Weighted cluster bounds for the mass-imbalanced Hubbard model on the star lattice at n = 7/4

Spin-½ electrons move on an infinite two-dimensional lattice with sites A, B, C, D, E and F in each cell. Each cell's bonds, with the far end's cell offset in brackets, are of two types:
  α (in triangles): A–B, A–C, B–C, D–E, D–F, E–F, with t↑ = 1, t↓ = 0.8
  β (between triangles): A–D, E–B(1,0), F–C(0,1), with t↑ = 0.5, t↓ = 0.4
Each site has three bonds.

  H = Σ_bonds [−t↑ T↑_ij − t↓ T↓_ij] + Σ_sites U d_i,

with T↑_ij = c†_i↑ c_j↑ + h.c., T↓_ij = c†_i↓ c_j↓ + h.c., n_i = n_i↑ + n_i↓ and d_i = n_i↑ n_i↓. Here U = 2. There are n = 7/4 electrons per site, or 21/2 per cell, with any magnetization, and e is the ground-state energy per site. How well do clusters of 2 to 8 sites bound e from below?

Bounds are rounded outwards (lower ones down, upper ones up), and levels are rounded down unless marked “about”; a tiny safety margin can shift even round values. Unless stated otherwise, gaps and percentages come from the printed numbers.

Single bonds. Sharing each site's terms equally among its bonds writes H − μ Σ n_i, with μ = 5, as a sum of two-site operators h.
  α, 6 per cell: h = −T↑_12 − 0.8 T↓_12 + (2/3)(d_1 + d_2) − (5/3)(n_1 + n_2). With N = 0 to 4 electrons the lowest levels are 0, −8/3, −3 − (1/15)√754 ≥ −4.8307, −16/3 and −16/3.
  β, 3 per cell: h = −0.5 T↑_12 − 0.4 T↓_12 + (2/3)(d_1 + d_2) − (5/3)(n_1 + n_2). The levels are 0, −13/6, −3 − (1/30)√829 ≥ −3.9598, −29/6 and −16/3.
A cell has ⟨Σ n_i⟩ = 10.5, so e ≥ [6 × (−5.3334) + 3 × (−5.3334) + 5 × 10.5]/6 = 0.7499.

Upper bounds come from trial states. Uncorrelated sites, filled at random so as to minimize just the on-site terms, have energy 1.5. A Hartree–Fock state (local spins up to 0.12, a net spin of 0.12 per site) gives e ≤ 1.13380. Separate strips holding 8/9 of the bonds, in matrix-product states of bond dimension 50, give e ≤ 1.19088. A gap is the distance from a lower bound to 1.13380, relative to the energy 1.5 − 1.13380 = 0.36620 gained over the uncorrelated sites.

Anderson's clusters. Averaging a ground state over the lattice's symmetries keeps its energy and gives equivalent terms equal means. All sites are equivalent. So if a cluster operator h has the same total coefficient, for each type of term, as one cell of H − μ Σ n_i, then 6e − 10.5μ = ⟨h⟩, which is at least the lowest level λ of h over all sectors of particle number and Sᶻ. Each bound has its own best μ, and a cluster's means refer to a mixture of the lowest states of h with the right density. The table gives the lower bound on e when each total is shared equally, and when the shares are optimized. Sites are named by position, so B10 is site B of cell (1,0).
row | sites | shape | bonds | largest sector | equal weights | optimized | gap | seconds
(a) | A00 B00 D00 | path | 1α 1β | 9 | 0.72691 | 0.87499 | 71% | <0.1
(b) | A00 B00 C00 D00 | triangle, one dangling site | 3α 1β | 36 | 1.06622 | 1.12499 | 2.4% | 0.1
(c) | A00 B00 C00 D00 E00 | triangle, two dangling sites | 4α 1β | 100 | 1.01871 | 1.12499 | 2.4% | 0.2
(d) | A00 D00 E00 F00 C01 | triangle, two dangling sites | 3α 2β | 100 | 1.03781 | 1.12499 | 2.4% | 0.2
(e) | A00 B00 C00 D00 E00 F00 | two triangles | 6α 1β | 400 | 1.04672 | 1.12499 | 2.4% | 0.9
(f) | A00 D00 E00 F00 C01 B10 | triangle, three dangling sites | 3α 3β | 400 | 0.97049 | 1.12499 | 2.4% | 0.4
(g) | A00 B00 C00 D00 E00 F00 C01 | two triangles, one dangling site | 6α 2β | 1225 | 1.08351 | 1.12499 | 2.4% | 3
(h) | A00 B00 C00 D00 E00 F00 B01 C01 | two triangles, two dangling sites | 7α 2β | 4900 | 1.04578 | 1.12499 | 2.4% | 19
(i) | A00 B00 C00 D00 E00 F00 C01 B10 | two triangles, two dangling sites | 6α 3β | 4900 | 1.06926 | 1.12499 | 2.4% | 9
With equal weights (c), (d), (e), (f), (h) and (i) each lose to some smaller cluster. Optimized, (b) with 4 sites beats every equal-weight row.

Number the sites as listed, from 1. Row (a) has bonds α 12, β 13. Its optimized weights, at μ = 4.5, round to
  h = −4.8 T↓_12 − 1.2 T↓_13 − 6 T↑_12 − 1.5 T↑_13 + 2.75 d_1 + 3.5 d_2 + 5.75 d_3 − 10.25 n_1 − 9.5 n_2 − 7.25 n_3.
With 0, 1, 2, … electrons the lowest levels are about 0.00, −16.02, −29.43, −36.67, −40.41, −42.000, −42.000. The proved minimum gives e ≥ [−42.00001 + 4.5 × 10.5]/6 ≥ 0.87499.

Row (b) has bonds α 12 13 23, β 14. In its certificate, at μ = 3.5, h is the sum over rows of the coefficient times the average of the operators.
operators | equal share | mean at equal shares (uncertified) | optimized coefficient, rounded
T↑_ij on α bonds, total −6:
  T↑_12, T↑_13 | 2/3 | 0.51 | −4
  T↑_23 | 1/3 | −0.22 | −2
T↓_ij on α bonds, total −4.8:
  T↓_12, T↓_13 | 2/3 | 0.00 | −3.2
  T↓_23 | 1/3 | 0.00 | −1.6
d_i, total 12:
  d_1 | 1/4 | 0.42 | 2.37
  d_2, d_3 | 1/2 | 0.89 | 6.25
  d_4 | 1/4 | 0.81 | 3.38
n_i, total −21:
  n_1 | 1/4 | 1.42 | −5.88
  n_2, n_3 | 1/2 | 1.89 | −10.25
  n_4 | 1/4 | 1.81 | −4.87
The terms that leave no choice add −1.5 T↑_14 − 1.2 T↓_14.
The levels are about 0.00, −9.60, −17.62, −22.73, −26.48, −28.66, −30.000, −30.000, −30.000. The proved minimum gives e ≥ [−30.00003 + 3.5 × 10.5]/6 ≥ 1.12499. Equal weights let ⟨T↑_12⟩ exceed ⟨T↑_23⟩ by 0.73, and the optimum brings both to about 0.25.

Reweighting (b) gains 0.05877, or 87% of its gap at equal weights. By the unrounded bounds of separate runs, reweighting only d_i gives over 99% of that gain, only n_i gives over 99%, only T↑_ij gives 69% and only T↓_ij gives under 1%. Reweighting all but d_i gives over 99%, all but n_i gives over 99%, all but T↑_ij gives over 99% and all but T↓_ij gives over 99%.

The gap 0.00881 of (b) splits among the terms of H by the difference of their uncertified means:
term | coefficient per site | mean in the bound | in the best trial state | part of the gap
T↑_ij on α bonds | −1 | 0.2500 | 0.2480 | 0.0020
T↑_ij on β bonds | −0.25 | 0.5000 | 0.4730 | 0.0068
Three smaller terms, not listed, make up next to nothing.

Result: 1.12499 ≤ e ≤ 1.13380, a gap of 2.4%. The lower bound comes from row (b), as worked above.